Weighted cluster bounds for the t–J model on the honeycomb lattice at n = 7/8

Spin-½ electrons move on an infinite two-dimensional lattice with sites A and B in each cell, and the operators c are projected so that no site is doubly occupied. Each cell's bonds, with the far end's cell offset in brackets, are A–B, B–A(1,0), B–A(0,1). Each site has three bonds.

  H = Σ_bonds [−t T_ij + J(S_i·S_j − (1/4) n_i n_j)],

with T_ij = Σ_σ (c†_iσ c_jσ + h.c.), n_i = n_i↑ + n_i↓ and S_i the spin at i. Here t = 1 and J = 2. There are n = 7/8 electrons per site, or 7/4 per cell, and e is the ground-state energy per site. How well do clusters of 2 to 10 sites bound e from below?

Bounds are rounded outwards (lower ones down, upper ones up), and a tiny safety margin can shift even round values. Unless stated otherwise, gaps and percentages come from the printed numbers.

Single bonds. First write H as a sum of two-site operators h.
  3 per cell: h = −T_12 + 2 S_1·S_2 − 0.5 n_1 n_2. With N = 0 to 2 electrons the lowest levels are 0, −1 and −2.
A bond holds N = 7/4 on average, and the cheapest mixture has N = 1 and 2, with weights 1/4 and 3/4, so e ≥ 3/2 × [1/4 × (−1) + 3/4 × (−2)] = −2.6250.

Upper bounds come from trial states. Uncorrelated sites, filled at random, have energy −147/256. A Fermi sea with one fixed spin direction on each site in a tripled cell (a net spin of 0.05 per site, densities that differ by up to 0.37 on equivalent sites) gives e ≤ −1.2152. Separate strips holding 11/12 of the bonds, in matrix-product states of bond dimension 120, give e ≤ −1.5896. A gap is the distance from a lower bound to −1.5896, relative to the energy −147/256 + 1.5896 ≈ 1.0154 gained over the uncorrelated sites.

Anderson's clusters. Averaging a ground state over the lattice's symmetries keeps its energy and gives equivalent terms equal means. All sites are equivalent. So if a cluster operator h has the same total coefficient, for each type of term, as one cell of H − μ Σ n_i, then 2e − 1.75μ = ⟨h⟩, which is at least the lowest level λ of h over all sectors of particle number and Sᶻ. Each bound has its own best μ, and a cluster's means refer to a mixture of the lowest states of h with the right density. The table gives the lower bound on e when each total is shared equally, and when the shares are optimized. Sites are named by position, so B10 is site B of cell (1,0).
row | sites | shape | bonds | largest sector | equal weights | optimized | gap | seconds
(a) | A00 B00 A01 | path | 2 | 6 | −2.1747 | −2.1563 | 56% | <0.1
(b) | A00 B00 A01 A10 | star | 3 | 12 | −1.9046 | −1.8751 | 28% | <0.1
(c) | A01 B01 A10 B10 A11 | path | 4 | 30 | −2.1096 | −2.0460 | 45% | <0.1
(d) | A00 B00 A01 B01 A10 | tree | 4 | 30 | −2.0552 | −1.8687 | 27% | <0.1
(e) | B00 A01 B01 A10 B10 A11 | 6-ring | 6 | 90 | −1.9598 | −1.9598 | 36% | <0.1
(f) | A01 B01 A02 B10 A11 B11 | tree | 5 | 90 | −1.9521 | −1.8481 | 25% | <0.1
(g) | A00 B00 A01 B01 A10 B10 A11 | 6-ring, one dangling site | 7 | 210 | −1.9582 | −1.8505 | 26% | 0.4
(h) | A01 B01 A02 B02 B10 A11 B11 | tree | 6 | 210 | −2.0264 | −1.8301 | 24% | 0.5
(i) | A01 B01 A02 B02 B10 A11 B11 A12 | 6-ring, two dangling sites | 8 | 560 | −1.9301 | −1.8270 | 23% | 1
(j) | A01 B01 A02 A10 B10 A11 B11 A20 | tree | 7 | 560 | −1.9399 | −1.7991 | 21% | 0.7
(k) | A01 B01 A02 B02 B10 A11 B11 A12 A21 | 6-ring, three dangling sites | 9 | 1680 | −1.9167 | −1.7974 | 20% | 2
(l) | B00 A01 B01 A02 B02 A10 B10 A11 B11 A12 | two 6-rings | 11 | 4200 | −1.8802 | −1.8042 | 21% | 4
(m) | A01 B01 A02 B02 B10 A11 B11 A12 B12 A21 | 6-ring, four dangling sites | 10 | 4200 | −1.8992 | −1.7856 | 19% | 9
With equal weights (c), (d), (e), (f), (g), (h), (i), (j) and (k) each lose to some smaller cluster. Optimized, (b) with 4 sites beats every equal-weight row. At equal size, optimized (f) beats (e), (h) beats (g), (j) beats (i) and (m) beats (l) despite having fewer bonds.

Number the sites as listed, from 1. Row (a) has bonds 12 23. Its optimized weights, at μ = −0.75, round to
  h = −3(T_12 + T_23)/2 + 6(S_1·S_2 + S_2·S_3)/2 − 1.5(n_1 n_2 + n_2 n_3)/2 + 1.5 n_2.
With 0, 1, 2, … electrons the lowest levels are about 0.00, −1.50, −3.000, −3.000. The proved minimum gives e ≥ [−3.0001 − 0.75 × 1.75]/2 = −2.1563.

Row (d) has bonds 12 23 25 34. Its optimized weights, at μ = −1.08, round to
  h = −1.6(T_12 + T_25)/2 − 1.07 T_23 − 0.33 T_34 + 3.76(S_1·S_2 + S_2·S_5)/2 + 2.03 S_2·S_3 + 0.21 S_3·S_4 − 0.41(n_1 n_2 + n_2 n_5)/2 − 0.47 n_2 n_3 − 0.62 n_3 n_4 − 0.02(n_1 + n_5)/2 + 1.27 n_2 + 0.51 n_3 + 0.4 n_4.
The levels are about 0.00, −0.94, −1.847, −1.849, −1.849, −1.847. The proved minimum gives e ≥ [−1.8493 − 1.08 × 1.75]/2 ≥ −1.8697. A separate certificate, not shown, has less rounded coefficients, and its own minimum over all particle numbers gives −1.8687.

Row (f) has bonds 12 23 25 45 56. Its optimized weights, at μ = −1.22, round to
  h = −1.66(T_12 + T_23 + T_45 + T_56)/4 − 1.34 T_25 + 3.95(S_1·S_2 + S_2·S_3 + S_4·S_5 + S_5·S_6)/4 + 2.05 S_2·S_5 − 1.47(n_1 n_2 + n_2 n_3 + n_4 n_5 + n_5 n_6)/4 − 0.03 n_2 n_5 + 0.89(n_1 + n_3 + n_4 + n_6)/4 + 1.55(n_2 + n_5)/2.
The levels are about 0.00, −0.88, −1.43, −1.51, −1.562, −1.542, −1.560. The proved minimum gives e ≥ [−1.5623 − 1.22 × 1.75]/2 ≥ −1.8487. A separate certificate with less rounded coefficients gives −1.8481.

Row (k) has bonds 12 23 26 34 48 56 67 78 79. In its certificate, at μ = −1.18, h is the sum over rows of the coefficient times the average of the operators.
operators | equal share | mean at equal shares (uncertified) | optimized coefficient, rounded
T_ij, total −3:
  T_12, T_79 | 2/9 | 0.29 | −0.48
  T_23, T_78 | 2/9 | 0.20 | −0.62
  T_26, T_67 | 2/9 | 0.06 | −1.54
  T_34, T_48 | 2/9 | 0.21 | −0.05
  T_56 | 1/9 | 0.05 | −0.31
S_i·S_j, total 6:
  S_1·S_2, S_7·S_9 | 2/9 | −0.41 | 1.12
  S_2·S_3, S_7·S_8 | 2/9 | −0.29 | 1.24
  S_2·S_6, S_6·S_7 | 2/9 | −0.21 | 2.77
  S_3·S_4, S_4·S_8 | 2/9 | −0.39 | 0.16
  S_5·S_6 | 1/9 | −0.60 | 0.71
n_i n_j, total −1.5:
  n_1 n_2, n_7 n_9 | 2/9 | 0.65 | −0.34
  n_2 n_3, n_7 n_8 | 2/9 | 0.78 | −0.43
  n_2 n_6, n_6 n_7 | 2/9 | 0.89 | −0.65
  n_3 n_4, n_4 n_8 | 2/9 | 0.78 | 0.14
  n_5 n_6 | 1/9 | 0.93 | −0.22
n_i, total 2.36:
  n_1, n_9 | 2/9 | 0.74 | 0.21
  n_2, n_7 | 2/9 | 0.91 | 1.18
  n_3, n_8 | 2/9 | 0.86 | 0.15
  n_4 | 1/9 | 0.91 | −0.09
  n_5 | 1/9 | 0.95 | 0.2
  n_6 | 1/9 | 0.98 | 0.71
The levels are about 0.00, −0.61, −1.12, −1.28, −1.46, −1.497, −1.521, −1.529, −1.529, −1.530. The proved minimum gives e ≥ [−1.5301 − 1.18 × 1.75]/2 ≥ −1.7976. A separate certificate with less rounded coefficients gives −1.7974. Equal weights let ⟨S_2·S_6⟩ exceed ⟨S_5·S_6⟩ by 0.39, and the optimum brings both to about −0.31.

Reweighting (k) gains 0.1193, or 36% of its gap at equal weights. By the unrounded bounds of separate runs, reweighting only S_i·S_j gives 49% of that gain, only T_ij gives 29%, only n_i gives 26% and only n_i n_j gives 23%. Reweighting all but S_i·S_j gives 42%, all but T_ij gives 91%, all but n_i gives 97% and all but n_i n_j gives 99%.

The gap 0.2078 of (k) splits among the terms of H by the difference of their uncertified means:
term | coefficient per site | mean in the bound | in the best trial state | part of the gap
T_ij | −1.5 | 0.1992 | 0.1440 | 0.083
S_i·S_j | 3 | −0.3093 | −0.2656 | 0.131
n_i n_j | −0.75 | 0.7609 | 0.7690 | −0.006

Result: −1.7856 ≤ e ≤ −1.5896, a gap of 19%. The lower bound comes from row (m), by a separate certificate that is not shown. The best mean-field energy found, −1.2152, is too high by 0.3744 to 0.5704.